Quantum bond vibrations in a C₁₉H₁₃ skeleton with three six-membered rings and one seven-membered ring

In a Su–Schrieffer–Heeger model without Coulomb terms, 19 π electrons in all, each of spin ½, move on 19 carbon atoms, bonded along 1–2–3–4–5–6–7–8–9–10–11–12–13–14–15–1, 3–13, 6–11, 8–19–18–17–16–9. The one-electron matrix h has −t on each of the 22 bonds, and each t is the coordinate of its own untruncated oscillator, with the potential (t − 1)²/κ and the quantum ω. In units of an unstrained bond's hopping, κ = 0.8 and ω = 0.1. Enclose the ground energy E, counted from the free oscillators' zero-point energy.

Bounds are rounded outwards (lower ones down, upper ones up), and both terms of a bond's energy are rounded so as to lower it. The tables' gaps come from the printed numbers.

At t = 1, det(x + h) = x¹⁹ − 22x¹⁷ + 200x¹⁵ − 981x¹³ − 2x¹² + 2848x¹¹ + 22x¹⁰ − 5048x⁹ − 90x⁸ + 5416x⁷ + 178x⁶ − 3340x⁵ − 178x⁴ + 1044x³ + 82x² − 119x − 12. The occupied Hückel levels are −2.444, −2.212, −1.831, −1.534, −1.341, −1.228, −1.092, −0.856, −0.498, 0.103, the last singly, which before rounding give −25.968. A Lewis structure that doubles 2–3, 4–5, 6–7, 8–19, 9–16, 10–11, 12–13, 14–15, 17–18, at t = 1.8, gives E ≤ −9·2.8 = −25.2.

At any geometry the electrons' energy is at least −tr|X|, with X = h − μ, and tr|X| ≤ tr(A + XA⁻¹X)/2 for every matrix A > 0. That is quadratic in the t's, so H lies above a set of softened harmonic oscillators. For μ = 0 and a diagonal A, each atom adds −A/2. A bond gains −ct², with c the mean of 1/A on its two atoms, and its ground energy is −c/(1 − κc) + (ω/2)(√(1 − κc) − 1).
A = 2.3, as in McClelland's bound, gives E ≥ −19·1.15 − 22(0.6667 + 0.0097) = −36.7308. Better, take A = 2.2 on the 13 atoms with two bonds and 2.6 on the six atoms with three bonds:
seven bonds of type 2–2: c = 5/11, 1 − κc = 7/11, energy −0.7143 − 0.0102
twelve bonds of type 2–3: c = 60/143, 1 − κc = 95/143, energy −0.6316 − 0.0093
three bonds of type 3–3: c = 5/13, 1 − κc = 9/13, energy −0.5556 − 0.0084
So E ≥ −(13·2.2 + 6·2.6)/2 − 7·0.7245 − 12·0.6409 − 3·0.564 = −36.5543.

From above, relaxing the bonds to t = 1 + κp, with p the bond order, moves the levels to −3.54, −3.24, −2.70, −2.30, −2.00, −1.83, −1.55, −1.33, −0.86, 0.12, at an elastic cost of 6.325. From the unrounded levels, that determinant gives E ≤ −32.258, and mixing in states with one phonon and one electron–hole pair gives E ≤ −32.340 (40 ms). The tables give upper minus lower bound relative to the upper bound's gain over Hückel, here 6.372. The choice A = |X|, with μ at the Fermi level, makes the inequality exact at one geometry, but here μ lies on the half-filled level, so |X| is singular. The first two rows are worked above, and the last bound is a separate certificate with a full matrix A.
A | E ≥ | gap
a number | −36.7308 | 69%
by number of bonds | −36.5543 | 66%
optimized (80 ms) | −32.801 | 7.2%

The optimized A leaves frequencies of 0.23 to 0.83 times ω. Against the determinant it loses 0.543, 32% of that in the potential's minimum and 68% in zero-point energy, while the phonon admixture gains 0.082. Uncertified:
bonds | relaxed t | mean t in the lower bound
1–2 | 1.55 | 1.55
1–15 | 1.49 | 1.48
2–3, 10–11 | 1.50 | 1.49
3–4 | 1.33 | 1.34
3–13 | 1.41 | 1.40
4–5 | 1.66 | 1.65
5–6 | 1.32 | 1.33
6–7 | 1.57 | 1.56
6–11 | 1.35 | 1.35
7–8 | 1.42 | 1.43
8–9 | 1.41 | 1.41
8–19 | 1.44 | 1.44
9–10 | 1.46 | 1.46
9–16 | 1.42 | 1.42
11–12, 13–14 | 1.44 | 1.43
12–13 | 1.45 | 1.44
14–15 | 1.57 | 1.57
16–17 | 1.60 | 1.59
17–18 | 1.46 | 1.45
18–19 | 1.59 | 1.58

one change | range of relaxed t | E ≥, optimized A | E ≤ | gap
ω = 0.03 | as above | −32.533 | −32.284 | 3.9%
ω = 0.3 | as above | −33.484 | −32.479 | 15%
ω = 0.5 | as above | −34.102 | −32.595 | 23%
ω = 1 | as above | −35.516 | −32.824 | 39%
κ = 0.1 | 1.05 to 1.08 | −26.871 | −26.765 | 13%
κ = 0.2 | 1.09 to 1.16 | −27.730 | −27.561 | 11%
κ = 0.3 | 1.13 to 1.24 | −28.582 | −28.358 | 9.4%
κ = 1.2 | 1.44 to 2.03 | −36.176 | −35.534 | 6.7%
κ = 1.5 | 1.51 to 2.31 | −38.721 | −37.937 | 6.6%